The bottom of a frustrated band on an infinite decorated chain of four sites per cell

The operator cᵢ† puts a particle on site i. H is the sum of h over all shifts of the site numbers by multiples of 4. Enclose the lowest one-particle energy E₀ for
  (a) h = (c₁†c₄ − c₁†c₅ − c₂†c₃ + c₂†c₄ + c₂†c₅ − c₃†c₅ + c₃†c₆ − 2c₄†c₅ + h.c.) + 2c₂†c₂ − c₄†c₄
  (b) h = (c₁†c₄ − 2c₁†c₅ − 2c₂†c₃ − 2c₂†c₄ + c₂†c₅ − c₃†c₅ + c₃†c₆ − 2c₄†c₅ + h.c.) + 2c₂†c₂ + 2c₄†c₄
  (c) h = (2c₁†c₄ − c₁†c₅ − c₂†c₃ − 2c₂†c₄ − c₂†c₅ − c₃†c₅ + 2c₃†c₆ − c₄†c₅ + h.c.) − c₁†c₁ + 2c₂†c₂ − c₄†c₄
  (d) h = (2c₁†c₄ − c₁†c₅ − c₂†c₃ − c₂†c₄ − c₂†c₅ + 2c₃†c₅ − c₃†c₆ − c₄†c₅ + h.c.) + 2c₂†c₂ + 2c₄†c₄

Bounds are rounded outwards (lower ones down, upper ones up). Percentages come from the rounded numbers as printed.

(a) For amplitudes that gain a phase z = exp(ik) per cell, H becomes
  [−z − z⁻¹, z⁻¹, −z⁻¹, 1 − 2z⁻¹]
  [z, 2, −1 + z⁻¹, 1]
  [−z, −1 + z, 0, 0]
  [1 − 2z, 1, 0, −1]
Making every hopping negative can only lower E₀, as replacing ψ by |ψ| shows. The least ratio Hψ/ψ of any positive ψ is then a lower bound (Barta). With all hoppings negative and z = 1, (5, 2, 2, 4) goes to (−26, −9, −9, −21), so E₀ ≥ −21/4 = −5.25.

With the true signs, and x = cos k in [−1, 1], the leading minors of H + 3.3 are
  −2x + 3.3 ≥ 1.3, least at x = 1
  −10.6x + 16.49 ≥ 5.89, least at x = 1
  −4x² − 26.38x + 44.517 ≥ 14.137, least at x = 1
  −1.2x² − 1.514x + 7.8491 ≥ 5.1351, least at x = 1
The last is never negative and the others are positive, so by Sylvester's criterion E₀ ≥ −3.3. But det(H + 3.2) = −0.8x² + 0.624x − 0.2544 is −1.6784 at x = −1, so a level lies below −3.2.

Hence −3.3 ≤ E₀ ≤ −3.2, a gap of 2.9% of the upper bound's depth below the spectrum's mean (at 1/4). Numerically (uncertified) E₀ ≈ −3.2182, so the lower bound has 82% of the slack.

(b) Now H(z) is
  [−2z − 2z⁻¹, z⁻¹, −z⁻¹, 1 − 2z⁻¹]
  [z, 2, −2 + z⁻¹, −2]
  [−z, −2 + z, 0, 0]
  [1 − 2z, −2, 0, 2]
With all hoppings negative and z = 1, (8, 3, 3, 4) goes to (−50, −19, −17, −22), so E₀ ≥ −19/3 ≥ −6.34.

With the true signs, the leading minors of H + 4.5 are
  −4x + 4.5 ≥ 0.5, least at x = 1
  −26x + 28.25 ≥ 2.25, least at x = 1
  −16x² − 81x + 102.125 ≥ 5.125, least at x = 1
  −88x² − 379.5x + 481.5625 ≥ 14.0625, least at x = 1
So E₀ ≥ −4.5. But det(H + 4.4) = −86.4x² − 351.616x + 434.6256 is −3.3904 at x = 1, so a level lies below −4.4.

Hence −4.5 ≤ E₀ ≤ −4.4, a gap of 1.9% of the upper bound's depth below the spectrum's mean (at 1). Numerically E₀ ≈ −4.4203, so the lower bound has 80% of the slack.

(c) Now H(z) is
  [−1 − z − z⁻¹, −z⁻¹, −z⁻¹, 2 − z⁻¹]
  [−z, 2, −1 + 2z⁻¹, −2]
  [−z, −1 + 2z, 0, 0]
  [2 − z, −2, 0, −1]
With all hoppings negative and z = 1, (4, 2, 2, 3) goes to (−25, −12, −10, −19), so E₀ ≥ −19/3 ≥ −6.34.

With the true signs, the leading minors of H + 4.7 are
  −2x + 3.7 ≥ 1.7, least at x = 1
  −13.4x + 23.79 ≥ 10.39, least at x = 1
  −8x² − 34.18x + 84.613 ≥ 42.433, least at x = 1
  −13.6x² + 50.694x + 76.2581 ≥ 11.9641, least at x = −1
So E₀ ≥ −4.7. But det(H + 4.6) = −12.8x² + 54.688x + 53.7056 is −13.7824 at x = −1, so a level lies below −4.6.

Hence −4.7 ≤ E₀ ≤ −4.6, a gap of 2.2% of the upper bound's depth below the spectrum's mean (at 0). Numerically E₀ ≈ −4.6548, so the upper bound has 55% of the slack.

(d) Now H(z) is
  [−z − z⁻¹, −z⁻¹, 2z⁻¹, 2 − z⁻¹]
  [−z, 2, −1 − z⁻¹, −1]
  [2z, −1 − z, 0, 0]
  [2 − z, −1, 0, 2]
With all hoppings negative and z = 1, (9, 4, 5, 5) goes to (−47, −16, −26, −21), so E₀ ≥ −47/9 ≥ −5.23.

With the true signs, the leading minors of H + 3.4 are
  −2x + 3.4 ≥ 1.4, least at x = 1
  −10.8x + 17.36 ≥ 6.56, least at x = 1
  4x² − 35.52x + 34.624 ≥ 3.104, least at x = 1
  13.6x² − 99.968x + 86.8096 ≥ 0.4416, least at x = 1
So E₀ ≥ −3.4. But det(H + 3.3) = 13.2x² − 90.214x + 67.3301 is −9.6839 at x = 1, so a level lies below −3.3.

Hence −3.4 ≤ E₀ ≤ −3.3, a gap of 2.3% of the upper bound's depth below the spectrum's mean (at 1). Numerically E₀ ≈ −3.3959, so the upper bound has 96% of the slack.